The vorticity at which a superconducting disc nucleates in a non-uniform field

The linearized Ginzburg–Landau operator H = (−i∇ − A)² acts on the continuum disc r < 1, with ∂ψ/∂r = −½ψ at r = 1. The field is B = 8 − 16r², so A_φ = 4r − 4r³. Which angular factor e^(imφ) has the lowest level E, and what is E?

Bounds are rounded outwards (lower ones down, upper ones up). Gaps come from the printed numbers.

The enclosed flux is Φ = 4r² − 4r⁴ quanta, and sector m has the potential (m − Φ)²/r². Since 0 ≤ Φ ≤ 1, any m < 0 or m > 1 has a higher potential everywhere than the nearer of those two, and can't be lowest. Put x = r² and write the radial function as r^|m| f(x). For f > 0 obeying the boundary conditions, a sector's lowest level lies within the range of Hf/f (Barta). When its numerator and denominator are expanded in x^j(1 − x)^(n − j), with n the larger degree, Hf/f is a weighted mean of the ratios of their coefficients. Numerical solutions suggest separating the sectors at 2.5.

m = 0: Hf = −4x f″ − 4f′ + (16x − 32x² + 16x³)f, with f′(1) = −(1/4)f(1).
  f = 10 − 6x + 11x² − 10x³ + 3x⁴, f′ = −6 + 22x − 30x² + 12x³,
  Hf/f = (24 − 16x − 56x² + 336x³ − 608x⁴ + 544x⁵ − 256x⁶ + 48x⁷)/(10 − 6x + 11x² − 10x³ + 3x⁴).
The ratios are 24/10 ≈ 2.40, 152/64 ≈ 2.38, 352/185 ≈ 1.90, 656/305 ≈ 2.15, 696/303 ≈ 2.30, 440/179 ≈ 2.46, 144/58 ≈ 2.48, 16/8 ≈ 2.00, all below 2.5.

m = 1: Hf = −4x f″ − 8f′ − (8 − 24x + 32x² − 16x³)f, with f′(1) = −(3/4)f(1).
  f = 61 − 81x + 97x² − 99x³ + 71x⁴ − 33x⁵ + 9x⁶ − x⁷, f′ = −81 + 194x − 297x² + 284x³ − 165x⁴ + 54x⁵ − 7x⁶,
  Hf/f = (160 − 216x + 80x² + 1008x³ − 3384x⁴ + 5176x⁵ − 4496x⁶ + 2416x⁷ − 840x⁸ + 176x⁹ − 16x¹⁰)/(61 − 81x + 97x² − 99x³ + 71x⁴ − 33x⁵ + 9x⁶ − x⁷).
The ratios are 160/61 ≈ 2.62, 1384/529 ≈ 2.62, 5336/2113 ≈ 2.53, 13072/5081 ≈ 2.57, 21368/8100 ≈ 2.64, 23624/8912 ≈ 2.65, 17888/6838 ≈ 2.62, 9328/3608 ≈ 2.59, 3264/1252 ≈ 2.61, 688/258 ≈ 2.67, 64/24 ≈ 2.67, all above 2.5.

So the ground state has m = 0. Polynomials fitted to flatten Hf/f about the numerical energies, checked exactly, for it and for m = 1, which lies about 0.353 higher:
degree | E ≥ | E ≤ | m = 1 level ≥ | ≤ | E's gap/splitting | seconds
3 | 1.6 | 2.9 | 1.3 | 3.6 | 3.7 | 0.01
4 | 2.215 | 2.300 | 2.36 | 2.84 | 0.24 | 0.02
6 | 2.257 | 2.268 | 2.606 | 2.625 | 0.031 | 0.02
8 | 2.26306 | 2.26318 | 2.61566 | 2.61614 | 3.4e-4 | 0.03
11 | 2.26312320 | 2.26312367 | 2.6159041 | 2.6159054 | 1.3e-6 | 0.05

The candidate sectors' lowest levels are about 2.263 (m = 0) and 2.616 (m = 1).

The lowest sector as B is scaled:
factor | m | lower | upper
0.3 | 0 | 1.0102 | 1.0103
0.55 | 0 | 1.3048 | 1.3049
0.85 | 0 | 1.8835 | 1.8836
1 | 0 | 2.2631 | 2.2632
1.1 | 0 | 2.5489 | 2.5490